Ten spins with all-to-all anisotropic exchange: bounds from sums of squares

Ten spins ½ in a fully symmetric state have antiferromagnetic couplings along x and antiferromagnetic ones along y, in a field (10, 0, 25). On the 11 states of S = 5, with [S_x, S_y] = iS_z,
H = 2 S_x² + S_y² − 10 S_x − 25 S_z.
Bound the lowest eigenvalue E.

Bounds are rounded outwards (lower ones down, upper ones up). Gaps and percentages come from the printed numbers, unless stated otherwise.

A coherent state along the unit vector n has ⟨S_x²⟩ = 22.5 n_x² + 2.5, so ⟨H⟩ = 45 n_x² + 22.5 n_y² − 50 n_x − 125 n_z + 7.5. At n = (0.23, 0, √0.9471), E ≤ −123.268. At the unrounded minimum the curvatures of ⟨H⟩/S are 34.68 and 42.74, so harmonic fluctuations would lower its −123.2685 by (√42.74 − √34.68)²/4, to −123.3737 (uncertified). With m the projection on the unrounded best n, the states m = 4 and 3 lie 38.7 and 74.7 above m = 5, and |⟨5|H|3⟩| ≈ 3.00. Mixing m ≥ 3 gives E ≤ −123.3890 and m ≥ 1 gives E ≤ −123.3896.

Berezin–Lieb. H is an integral over coherent-state projectors, which resolve the identity, of a function found by S_x → 6 n_x and S_x² → 6·6.5 n_x² − 3. So E is at least that function's minimum on the sphere. The function is 78 n_x² + 39 n_y² − 60 n_x − 150 n_z − 9. Adding 76.44 (n² − 1) and completing squares, E ≥ −9 − 76.44 − 30²/154.44 − 75²/76.44 ≥ −164.855.

Real squares. Adding 2.33 times the Casimir S_x² + S_y² + S_z² = 30 gives H + 69.9 = 4.33 S_x² + 3.33 S_y² + 2.33 S_z² − 10 S_x − 25 S_z. Completing each square, E ≥ −69.9 − 5²/4.33 − 12.5²/2.33 ≥ −142.734. Equality would need the sharp values S_x ≈ 1.15, S_y = 0 and S_z ≈ 5.36, against ΔS_x ΔS_y ≥ |⟨S_z⟩|/2 ≈ 2.68.

Complex squares are positive too, and bring in the commutators:
A = 4.1979 S_x + 3.612 iS_y − 4.778, A†A = 17.62236441 S_x² + 13.046544 S_y² − 40.1151324 S_x − 15.1628148 S_z + 22.829284,
B = 2.1979 S_z − 0.444 iS_y − 10.694, B†B = 0.197136 S_y² + 4.83076441 S_z² − 0.9758676 S_x − 47.0086852 S_z + 114.361636.
With 2.1979 times the Casimir,
H + 65.937 = 4.1979 S_x² + 3.1979 S_y² + 2.1979 S_z² − 10 S_x − 25 S_z = A†A/4.1979 + B†B/2.1979 + r S_y² − 4.778²/4.1979 − 10.694²/2.1979,
where r = 3.1979 − 3.612²/4.1979 − 0.444²/2.1979 ≈ 0.00033 > 0. So E ≥ −65.937 − 4.778²/4.1979 − 10.694²/2.1979 ≥ −123.408.

Diagonalization gives E ≤ −123.389661, which is about 0.121 below the best coherent state's −123.2685. Gaps are shares of that 0.121. The ground state's unrounded moments give ⟨A†A/4.1979⟩ ≈ 0.0026, ⟨B†B/2.1979⟩ ≈ 0.014 and ⟨r S_y²⟩ ≈ 0.00093. The harmonic estimate is too high by 13%. The best sums of squares of polynomials of degree d in the spin give these bounds, beside the (uncertified) moments of their dual solutions. Each row has its own certificate, which isn't printed, so d = 1 can beat the rounded squares above.
d | operators | E ≥ | gap | ⟨S_x²⟩ | ⟨S_y²⟩ | ⟨S_z²⟩ | ⟨S_x⟩ | ⟨S_z⟩ | time
1 | 4 | −123.406547 | 14% | 3.39 | 2.83 | 23.78 | 1.14 | 4.87 | 30 ms
2 | 9 | −123.389662 | 0.00083% | 3.42 | 2.78 | 23.79 | 1.14 | 4.87 | 70 ms
exact | – | −123.389662 | – | 3.42 | 2.78 | 23.79 | 1.14 | 4.87 | –

For other spins, with the linear terms multiplied by S/5, the energy, that scale and each method's gap are below. The row S = 5 uses the figures above, and the others unrounded ones.
S | E ≤ | scale | Berezin–Lieb | real squares | d = 1 | d = 2
5/2 | −29.067 | 0.0569 | 37688% | 16540% | 30% | ≤0.01%
5 | −123.389 | 0.121 | 34269% | 15987% | 14% | 0.00083%
10 | −507.810 | 0.249 | 32719% | 15766% | 6.8% | ≤0.01%
20 | −2059.756 | 0.504 | 32022% | 15690% | 3.3% | ≤0.01%